Particular solutions in a notched heptagon

The vertices are A(0, 0), B(2, 0), C(7, 1), D(7, 3), E(1, 4), F(0, 2) and G(2, 2), anticlockwise. Enclose the lowest eigenvalues of the continuum −∇² with hard walls.

Bounds are rounded outwards (lower ones down, upper ones up), and the relative error ε is rounded up.

In polar coordinates about a corner, with θ = 0 on the next side and continuous across the polygon, write [ν] = J_ν(1.2r) sin νθ. If ν is a multiple of 180°/angle, this vanishes on both adjacent sides. The sum u of the terms below solves −∇²u = 1.2²u exactly, and is fitted to be small on the walls. Every fit starts from an accurate finite-element estimate of the level.

corner | angle | terms | r, θ at (3.5, 2) | value there
A | 45° | −0.16[4] | 4.031, 29.7° | −0.053
B | 168.69° | 0.28[1.067] − 0.49[2.134] − 0.12[3.201] | 2.500, 41.8° | −0.182
C | 101.31° | 0.33[1.777] + 0.08[3.553] | 3.640, 74.1° | 0.011
D | 99.46° | 1.06[1.810] + 1.4[3.619] | 3.640, 25.4° | 0.684
E | 107.10° | −0.41[1.681] + 0.54[3.361] | 3.202, 77.9° | −0.294
F | 63.43° | −0.15[2.838] | 3.500, 0.0° | 0
G | 315° | 0.98[4/7] + 0.2[8/7] − 0.45[12/7] − 0.24[16/7] + 0.24[20/7] + 0.57[24/7] | 1.500, 135.0° | 0.837

side | u at its midpoint, corner by corner | proved bound on its size along the side
AB | −0.0034 − 0.2579 + 0.2324 + 0.0355 = 0.0066 | 0.0091
BC | −0.0273 + 0.0861 − 0.0073 + 0.0178 − 0.0622 = 0.0071 | 0.020
CD | 0.0346 + 0.0397 + 0.0640 − 0.1360 = 0.0023 | 0.0027
DE | −0.0126 − 0.1578 + 0.0203 − 0.0389 + 0.1936 = 0.0046 | 0.0085
EF | 0.0223 + 0.1429 + 0.0228 − 0.1631 − 0.0234 = 0.0015 | 0.015
FG | 0.0143 + 0.2828 − 0.0370 − 0.1923 − 0.0698 = −0.0020 | 0.0063
GA | 0.2318 − 0.0244 − 0.2914 + 0.0710 + 0.0125 = −0.0005 | 0.0078

On the disc of radius 1.5 about (3.5, 2), the angular mean of u is 1.003 J₀(1.2r), whose square integrates to 1.003²π×1.5²(J₀² + J₁²), with J₀ = 0.340 and J₁ = 0.582 at the rim. So ‖u‖ ≥ 1.79. Then ε = (wall maximum)√area/‖u‖ ≤ 0.020√19.5/1.79 ≤ 0.050, and Moler–Payne puts a level between 1.2²/(1 ± ε), in [1.37, 1.52]. It is λ₁, since finite elements prove λ₂ ≥ 2.54. Longer sums, with the wavenumber refitted, give:

terms | relative error ε | lower | upper | time
24 | 0.011 | 1.431 | 1.464 | 0.4 s
32 | 0.0028 | 1.4436 | 1.4518 | 0.5 s
40 | 0.00045 | 1.4470 | 1.4484 | 0.6 s
48 | 0.00011 | 1.44756 | 1.44789 | 0.7 s

With one corner left out and all 40 terms placed at the others, ε is useless without G (ν = 4/7), 0.0085 without B (ν = 1.067), 0.0038 without E (ν = 1.681), 0.0035 without C (ν = 1.777), 0.0024 without D (ν = 1.810), 0.00090 without A (ν = 4) and 0.00058 without F (ν = 2.838).

Higher levels are enclosed in the same way, and numbered by finite-element bounds on their neighbours.

level | the one before ≤ | the next ≥ | ε, 48 terms | enclosure
2 | 1.45 | 3.72 | 0.00018 | 2.58125 to 2.58219
3 | 2.59 | 4.11 | 0.00028 | 3.7723 to 3.7745
4 | 3.78 | 5.17 | 0.00041 | 4.1792 to 4.1827